Rydberg blockade on a 24-site patch of the honeycomb lattice, at detuning Δ = 1

24 atoms sit on a triangular grid of spacing 1 (dots are empty):
 .   .   1   2   .   .
   3   4   .   5   6
 7   .   8   9   .  10
  11  12   .  13  14
15   .  16  17   .  18
  19  20   .  21  22
 .   .  23  24   .   .
A radius of 1.9 blockades 78 pairs. No such pair may be doubly excited. In units of half the Rabi frequency, H = −Σ σˣᵢ − Δk on the allowed configurations, where k counts excited atoms and Δ = 1. Bound the lowest energy E₀.

Bounds, including those on Hψ/ψ, ⟨k⟩ and the cliques' levels, are rounded outwards (lower ones down, upper ones up). Widths come from the printed bounds.

Keeping the blockade only inside the cliques {1,3,4,8}, {2,5,6,9}, {7,11,12,15}, {10,13,14,18}, {16,19,20,23}, {17,21,22,24} enlarges the space, which can only lower the energy. Each clique is then a superatom whose drive grows as √size, with lowest level −(1 + √(1 + 4×4))/2 > −2.562, so E₀ ≥ −6×2.562 = −15.372.

Off-diagonal elements are ≤ 0, so E₀ ≥ min Hψ/ψ for any ψ > 0 (Barta). The N(k) configurations with k excitations leave at most F(k) atoms free to be excited. Take ψ = 0.64ᵏ. Then Hψ/ψ (last column) is lowest for an excited set that leaves the most free:
k | N | such a set | its free atoms | F | −k/0.64 − k − 0.64F ≥
0 | 1 | {} | {1…24} | 24 | −15.36
1 | 24 | {1} | {6,7,9…24} | 18 | −14.09
2 | 198 | {1,6} | {7,11,12,13,15…24} | 14 | −14.09
3 | 696 | {1,6,7} | {13,16…24} | 10 | −14.09
4 | 1044 | {1,6,13,22} | {7,11,12,15,19,20,23} | 7 | −14.73
5 | 594 | {1,6,13,22,23} | {7,11,12,15} | 4 | −15.38
6 | 102 | {1,6,7,13,19,22} | {} | 0 | −15.38
So this ψ gives E₀ ≥ −15.38. From above, ψ = 0.65ᵏ weights the rows by N×0.4225ᵏ ≈ 1, 10.1, 35.3, 52.5, 33.3, 8.00, 0.580. The unrounded weights give ⟨k⟩ ≥ 2.94586, so E₀ ≤ −(1 + 2/0.65)⟨k⟩ ≤ −12.01.

Now let ψ be any function of k. Barta gives E₀ ≥ −14.63 if every ratio r(k) = ψ(k+1)/ψ(k) has F(k)r(k) ≤ 14.63 − k − k/r(k−1). Rounding each down:
  r(0) = 14.63/24 → 0.609
  r(1) = (14.63 − 1 − 1/0.609)/18 → 0.665
  r(2) = (14.63 − 2 − 2/0.665)/14 → 0.687
  r(3) = (14.63 − 3 − 3/0.687)/10 → 0.726
  r(4) = (14.63 − 4 − 4/0.726)/7 → 0.731
  r(5) = (14.63 − 5 − 5/0.731)/4 → 0.697
and finally 14.63 − 6 − 6/0.697 ≈ 0.022 ≥ 0. This is a tridiagonal eigenproblem with squared off-diagonals (k+1)F(k) = 24, 36, 42, 40, 35, 24. Rayleigh's upper bound replaces F(k) by its mean (k+1)N(k+1)/N(k), giving 24, 2²×198/24 ≈ 33.0, 3²×696/198 ≈ 31.6, 4²×1044/696 ≈ 24.0, 5²×594/1044 ≈ 14.2, 6²×102/594 ≈ 6.18.

Barta's and Rayleigh's bounds, each optimized separately, with parameters counted after symmetry and widths relative to the 6.393 that driving provably gains below −6:
  ψ(k), from the two tridiagonal eigenvalues (6 parameters): [−14.6251, −12.0830], 40%
  a factor per excited atom (3 parameters): [−15.3694, −12.1998], 50%
  × a function of k (8 parameters): [−14.4811, −12.2476], 35%
  × a factor per free atom (11 parameters): [−12.9722, −12.3723], 9.4%
  × pair factors at distance 2 in the blockade graph (22 parameters): [−12.6738, −12.3807], 4.6%
  eigenvector (all 2659 configurations): [−12.3931, −12.3930]

Elsewhere ψ(k) gives [−4.73, −4.49] at Δ = −4, [−11.22, −9.54] at Δ = 0, [−18.83, −15.61] at Δ = 2 and [−121.19, −120.30] at Δ = 20. For large Δ the ends approach −6Δ − 24/Δ and −6Δ − 6.18/Δ.